Density-matrix bounds for triplet H₂AlN as the Al–N bond stretches, (6e, 6o)

The model geometry, chosen for the triplet, is planar C2v, with these bond lengths in Å: Al–N 1.89; each Al–H 1.59. Angle: H1–Al–H2 124°. From there Al–N is set to r = 1.6, 1.89, 2.3, 2.7, 3.2, 3.8 and 4.7 Å, the pieces moving rigidly. At each point H is the Coulomb Hamiltonian of 6 electrons in the 6 natural orbitals of a ³A₂ CASSCF/cc-pVDZ solution, with 8 inner orbitals (5 a₁, 1 b₁, 2 b₂) kept full. This finite model is defined by its integrals in double precision, and its lower bounds say nothing about the continuum.

Orbitals at 1.89 Å (C2v labels; main atomic weights; outer means beyond the valence shells):
1 (a₁): N 2s
2 (a₁): σ(Al–N); N 2p 77%, Al 3p 12%
3 (b₂): N 2p
4 (b₁): N 2pπ
5 (a₁): σ*(Al–N); Al 3p 25%, Al 3s 23%, N 2p 17%, non-valence 25%
6 (b₁): partly outer

E(r) is H's lowest triplet eigenvalue, in millihartree (mEh) from −297.454 hartree. The correlation energy will mean its depth below Φ, the high-spin determinant of these orbitals with most weight in that state. How do the lower bounds hold up along this path, and what do they prove about its shape?

Energy bounds are rounded outwards (lower ones down, upper ones up). The gaps and percentages that follow come from the printed numbers.

⟨H⟩ is linear in the one- and two-electron density matrices (the moments), so its minimum under conditions that every state obeys is a lower bound, here certified in interval arithmetic. The minimizing moments are called the optimum. With annihilators a, occupations n = a†a and their total N, ⟨B†B⟩ ≥ 0 for any linear combination B of monomials aa (D), a†a† (Q) or a†a (G). For aaa (T1) or a†aa (T2), the three-electron terms cancel in ⟨B†B + BB†⟩ ≥ 0. With S_z = S = 1, the sum rules are ⟨X(N↑ − 4)⟩ = ⟨X(N↓ − 2)⟩ = ⟨XS₊⟩ = 0 for X = 1 or a†a.

Full CI gives the trial state Ψ (³A₂), which is numerically exact, so the gaps below are the lower bounds' own slack.
r | natural occupations | weight of Φ | correlation energy | E ≤
1.6 Å | 1.99 1.98 1.00 1.00 0.01 0.01 | 0.99 | 26.1 | 18.680
1.89 Å | 1.99 1.97 1.00 1.00 0.03 0.01 | 0.98 | 33.1 | −33.003
2.3 Å | 1.99 1.93 1.00 1.00 0.07 0.01 | 0.95 | 45.3 | −15.165
2.7 Å | 2.00 1.76 1.00 1.00 0.24 0.00 | 0.84 | 69.0 | 11.698
3.2 Å | 2.00 1.46 1.00 1.00 0.54 0.00 | 0.63 | 115 | 26.054
3.8 Å | 2.00 1.22 1.00 1.00 0.78 0.00 | 0.46 | 169 | 30.093
4.7 Å | 2.00 1.07 1.00 1.00 0.93 0.00 | 0.37 | 223 | 31.082
At 3.8 Å and 4.7 Å, Φ is a poor reference. It may lie well above the Hartree–Fock determinant, which would make the relative gaps there look smaller.

Lower bounds, with each gap as a share of the correlation energy:
r | DQ | DQG | DQG+T1 | DQG+T1+T2
1.6 Å | −27.6 (177%) | 16.63 (7.9%) | 18.432 (0.95%) | 18.675 (0.019%)
1.89 Å | −86.4 (161%) | −35.32 (7.0%) | −33.318 (0.95%) | −33.009 (0.018%)
2.3 Å | −71.1 (123%) | −17.51 (5.2%) | −15.491 (0.72%) | −15.172 (0.015%)
2.7 Å | −11.8 (34%) | 8.71 (4.3%) | 11.065 (0.92%) | 11.689 (0.013%)
3.2 Å | 6.53 (17%) | 23.61 (2.1%) | 25.604 (0.39%) | 26.043 (0.0096%)
3.8 Å | 12.40 (10%) | 28.08 (1.2%) | 29.838 (0.15%) | 30.084 (0.0053%)
4.7 Å | 14.61 (7.4%) | 29.318 (0.79%) | 30.913 (0.076%) | 31.074 (0.0036%)
mean seconds | 0.08 | 0.1 | 0.3 | 1.3

Next is the DQG optimum, uncertified. An eigenvalue is the least value of a condition's mean square over B with coefficients of norm 1 (– if above −10⁻⁵).
r | DQG gap | largest difference from Ψ's occupations | T1 eigenvalue | T2 eigenvalue | gap closed by T1
1.6 Å | 2.05 | 0.010 | −0.0020 | −0.0039 | 88%
1.89 Å | 2.317 | 0.0035 | −0.0026 | −0.0047 | 86%
2.3 Å | 2.345 | 0.0027 | −0.0029 | −0.0048 | 86%
2.7 Å | 2.988 | 0.0020 | −0.0031 | −0.0047 | 79%
3.2 Å | 2.444 | 0.0046 | −0.0037 | −0.0047 | 82%
3.8 Å | 2.013 | 0.0063 | −0.0040 | −0.0045 | 87%
4.7 Å | 1.764 | 0.0039 | −0.0038 | −0.0042 | 90%

At 1.89 Å, Ψ has the leading weights |221100⟩ 0.978, |201120⟩ 0.0086, |211011⟩ 0.0057 (digits are occupations of that point's natural orbitals, in order). The DQG optimum violates T2, for example on orbitals 1 [N 2s] and 4 [N 2pπ]. For B = a†₁↑a₄↓a₁↓ (braces are anticommutators), {B†, B} = (1−n₁↑)n₁↓n₄↓ + n₁↑(1−n₁↓)(1−n₄↓) = n₁↑ − n₁↑n₁↓ − n₁↑n₄↓ + n₁↓n₄↓ has the mean 0.0008 in Ψ, but −0.0004 in that optimum. Alone, this inequality gives E ≥ −35.30, closing 0.9% of the gap.

That optimum also violates T1, for example on orbitals 1 [N 2s], 2 [σ(Al–N)], 4 [N 2pπ] and 5 [σ*(Al–N)]. Take B₁ = a₄↑a₂↓a₁↓ and B₂ = a₅↑a₄↓a₁↓.
rounded mean of | Ψ | DQG
{B₁†, B₁} = n₁↓n₂↓n₄↑ + (1−n₁↓)(1−n₂↓)(1−n₄↑) = 1 − n₁↓ − n₂↓ − n₄↑ + n₁↓n₂↓ + n₁↓n₄↑ + n₂↓n₄↑ | 0.9791 | 0.9780
{B₂†, B₂} = n₁↓n₄↓n₅↑ + (1−n₁↓)(1−n₄↓)(1−n₅↑) | 0.0011 | 0.0000
{B₁†, B₂} = [n₁↓ + (1−n₁↓)]a†₂↓a†₄↑a₅↑a₄↓ = a†₂↓a†₄↑a₅↑a₄↓ | −0.0178 | −0.0226
In the last column B₂ has a mean square of about zero, which by Cauchy–Schwarz leaves no room for such a cross term. For B = B₁ + 27B₂, ⟨B†B + BB†⟩ = 0.9780 + 729×0.0000 − 54×0.0226 = −0.2424, against 0.8198 in Ψ. Alone, this 2×2 block gains next to nothing.

At 2.7 Å, where the DQG gap is largest in mEh, Ψ has the leading weights |221100⟩ 0.840, |201120⟩ 0.083, |211110⟩ 0.072. The DQG optimum violates T2, for example on orbitals 1 [N 2s], 2 [σ(Al–N)], 3 [N 2pπ], 5 [σ*(Al–N)] and 6 [outer N d]. Take B₁ = a†₆↑a₂↓a₂↑, B₂ = a†₁↓a₃↓a₂↓ and B₃ = a†₆↑a₅↓a₅↑, with {B₂†, B₃} = 0.
rounded mean of | Ψ | DQG
{B₁†, B₁} = n₂↑n₂↓(1−n₆↑) + (1−n₂↑)(1−n₂↓)n₆↑ = n₆↑ + n₂↑n₂↓ − n₂↑n₆↑ − n₂↓n₆↑ | 0.8410 | 0.8412
{B₂†, B₂} = (1−n₁↓)n₂↓n₃↓ + n₁↓(1−n₂↓)(1−n₃↓) | 0.1202 | 0.1193
{B₃†, B₃} = n₅↑n₅↓(1−n₆↑) + (1−n₅↑)(1−n₅↓)n₆↑ | 0.0855 | 0.0820
{B₁†, B₂} = −[n₂↓ + (1−n₂↓)]a†₁↓a†₂↑a₆↑a₃↓ = −a†₁↓a†₂↑a₆↑a₃↓ | 0.0338 | 0.0427
{B₁†, B₃} = [(1−n₆↑) + n₆↑]a†₂↑a†₂↓a₅↓a₅↑ = a†₂↑a†₂↓a₅↓a₅↑ | −0.2644 | −0.2636
For B = 2B₁ − B₂ + 6B₃, the last column gives ⟨B†B + BB†⟩ = 4×0.8412 + 0.1193 + 36×0.0820 − 4×0.0427 − 24×0.2636 = −0.0611, against 0.0814 in Ψ. Alone, this 3×3 block gives E ≥ 8.88, closing 5.7% of the gap.

That optimum also violates T1, for example on orbitals 1 [N 2s], 3 [N 2pπ] and 6 [outer N d]. For B = a₆↑a₃↑a₁↓, {B†, B} = n₁↓n₃↑n₆↑ + (1−n₁↓)(1−n₃↑)(1−n₆↑) = 1 − n₁↓ − n₃↑ − n₆↑ + n₁↓n₃↑ + n₁↓n₆↑ + n₃↑n₆↑ has the mean 0.0005 in Ψ, but −0.0009 in that optimum. Alone, this inequality gives E ≥ 8.77, closing 2.0% of the gap.

At 4.7 Å, Ψ has the leading weights |221100⟩ 0.370, |211110⟩ 0.328, |201120⟩ 0.299. The DQG optimum violates T2, for example on orbitals 1 [N 2s], 2 [σ(Al–N)], 3 [N 2pπ], 5 [σ*(Al–N)] and 6 [outer N d]. Take B₁ = a†₃↓a₂↑a₁↑, B₂ = a†₅↓a₃↑a₁↑ and B₃ = a†₁↓a₆↑a₁↑.
rounded mean of | Ψ | DQG
{B₁†, B₁} = n₁↑n₂↑(1−n₃↓) + (1−n₁↑)(1−n₂↑)n₃↓ = n₃↓ + n₁↑n₂↑ − n₁↑n₃↓ − n₂↑n₃↓ | 0.5347 | 0.5342
{B₂†, B₂} = n₁↑n₃↑(1−n₅↓) + (1−n₁↑)(1−n₃↑)n₅↓ | 0.5347 | 0.5340
{B₃†, B₃} = n₁↑(1−n₁↓)n₆↑ + (1−n₁↑)n₁↓(1−n₆↑) | 0.0031 | 0.0016
{B₁†, B₂} = −[n₁↑ + (1−n₁↑)]a†₂↑a†₅↓a₃↓a₃↑ = −a†₂↑a†₅↓a₃↓a₃↑ | −0.0010 | −0.0005
{B₁†, B₃} = −[n₁↑ + (1−n₁↑)]a†₁↓a†₂↑a₆↑a₃↓ = −a†₁↓a†₂↑a₆↑a₃↓ | −0.0264 | −0.0296
{B₂†, B₃} = −[n₁↑ + (1−n₁↑)]a†₁↓a†₃↑a₆↑a₅↓ = −a†₁↓a†₃↑a₆↑a₅↓ | 0.0264 | 0.0295
For B = B₁ − B₂ + 13B₃, the last column gives ⟨B†B + BB†⟩ = 0.5342 + 0.5340 + 169×0.0016 + 2×0.0005 − 26×0.0296 − 26×0.0295 = −0.1970, against 0.2225 in Ψ. Alone, this 3×3 block, the better of two tried, gives E ≥ 29.811, closing 28% of the gap.

One point's lower bound and another's upper bound enclose E(4.7 Å) − E(1.89 Å), which the trial energies put at 64.085.
conditions | at least | at most | width over that
DQG | 29.318 − (−33.003) = 62.321 | 31.082 − (−35.32) = 66.402 | 6.4%
DQG+T1 | 30.913 − (−33.003) = 63.916 | 31.082 − (−33.318) = 64.4 | 0.76%
DQG+T1+T2 | 31.074 − (−33.003) = 64.077 | 31.082 − (−33.009) = 64.091 | 0.022%
DQG proves that 1.89 Å is the lowest of these points in this orbital space, whereas DQ cannot rule out 2.3 Å.